Bounds on the angular correlation of Ar¹⁶⁺ in its 2³S state

Ar¹⁶⁺ has H = −½∇₁² − ½∇₂² − 18/r₁ − 18/r₂ + 1/r₁₂, in atomic units, in the continuum, with a fixed nucleus. ψ is its lowest ³S state, 2³S. Enclose ⟨cos θ₁₂⟩ and ⟨r₁·r₂⟩, where θ₁₂ is the angle between the two position vectors, using Hylleraas trial functions φ: exponentials times polynomials in r₁, r₂ and r₁₂, integrated in interval arithmetic. Bounds are rounded outwards. Widths are taken from the printed bounds; other table entries, intermediate steps and diagnostics use unrounded values.

Temple's L is rounded down. The table's values of τ and the margins after “within” are rounded up.

Dropping the repulsion lowers every level, so the second ³S level of Ar¹⁶⁺ is above the bare 1s3s energy, β = −162(1 + 1/9) = −180. The 286-term function has the energy U = −199.1649749697 and variance 2.37×10⁻⁶, so Temple gives L = U − 2.37×10⁻⁶/19.16 ≈ −199.164975094.

φ = exp(−17.5r₁ − 5r₂) − (1 ↔ 2) has E ≈ −197.4748, so by Eckart its angle to the 2³S state has tan θ ≤ τ = √((E − L)/(β − E)) = √(1.6901/17.475) ≈ 0.3110. Expanding ⟨ψ|A|φ⟩ about either state shows that their means differ by at most τ(Δ + Δ_ψ), with Δ and Δ_ψ the standard deviations of A in φ and ψ. The gap limits Δ_ψ: Aψ holds the excitation energy ½⟨|∇A|²⟩, so Δ_ψ² ≤ ⟨|∇A|²⟩/(2(β − U)).

For A = cos θ₁₂, φ's direct term is 0 and its exchange term 0, over a norm of 1 − 0.3305, so the mean is a ≈ 0, with Δ = 0.5774. As |A| ≤ 1, Δ_ψ ≤ 1, and ⟨A⟩ is within 0.3110×(0.5774 + 1) ≈ 0.491 of a.

For A = r₁·r₂, φ's direct term is 0 and its exchange term 0, over a norm of 1 − 0.3305, so the mean is a ≈ 0, with Δ = 0.02220. Here |∇A|² = r₁² + r₂², whose mean the largest function bounds in the same way by 0.1472. So Δ_ψ² ≤ 0.1472/38.33, and ⟨A⟩ is within 0.3110×(0.02220 + 0.06196) ≈ 0.0262 of a.

Each row takes the same L, and all terms up to a total degree, with the exponents (18, 8.5) from degree 1 and (20, 11) from degree 6. The coefficients minimize E, but at degree 1 they are then rounded to two digits:
degree | terms | seconds | E − L | τ | ⟨cos θ₁₂⟩ in φ | in ψ | ⟨r₁·r₂⟩ in φ | in ψ
0 | 1 | 0.70 (mostly shared set-up) | 1.69 | 0.311 | 0 | [−0.491, 0.491] | 0 | [−0.0262, 0.0262]
1 | 4 | 0.16 | 0.00421 | 0.0149 | −0.002770 | [−0.0262, 0.0207] | −8.680×10⁻⁵ | [−0.00131, 0.00114]
2 | 10 | 0.20 | 2.13×10⁻⁵ | 0.00106 | −0.002558 | [−0.00423, −0.00089] | −8.804×10⁻⁵ | [−0.000175, −0.000001]
3 | 20 | 0.23 | 3.99×10⁻⁶ | 0.000457 | −0.002557 | [−0.00328, −0.00183] | −8.593×10⁻⁵ | [−0.000124, −0.000048]
4 | 35 | 0.41 | 1.19×10⁻⁶ | 0.000250 | −0.0025563 | [−0.00295, −0.00216] | −8.6107×10⁻⁵ | [−0.000107, −0.000065]
6 | 84 | 2.1 | 2.60×10⁻⁷ | 0.000117 | −0.0025559 | [−0.00274, −0.00237] | −8.6104×10⁻⁵ | [−0.0000957, −0.0000765]
8 | 165 | 5.2 | 1.25×10⁻⁷ | 8.09×10⁻⁵ | −0.0025559 | [−0.00269, −0.00242] | −8.6106×10⁻⁵ | [−0.0000928, −0.0000794]
10 | 286 | 18 | 1.24×10⁻⁷ | 8.04×10⁻⁵ | −0.0025559 | [−0.00269, −0.00242] | −8.6106×10⁻⁵ | [−0.0000927, −0.0000795]

The last intervals are 11% and 15% of their middles wide. From degree 8 on, most of E − L is Temple's own gap U − L, so that only a better L would help much. The largest function's spreads are 0.577 and 0.0200, against the bounds on Δ_ψ of 1.00 and 0.0620. ⟨cos θ₁₂⟩ is negative, as degree 2 is the first to prove. ⟨r₁·r₂⟩ is negative, as degree 2 is the first to prove. So the electrons favour opposite sides of the nucleus, which no function of r₁ and r₂ alone can show.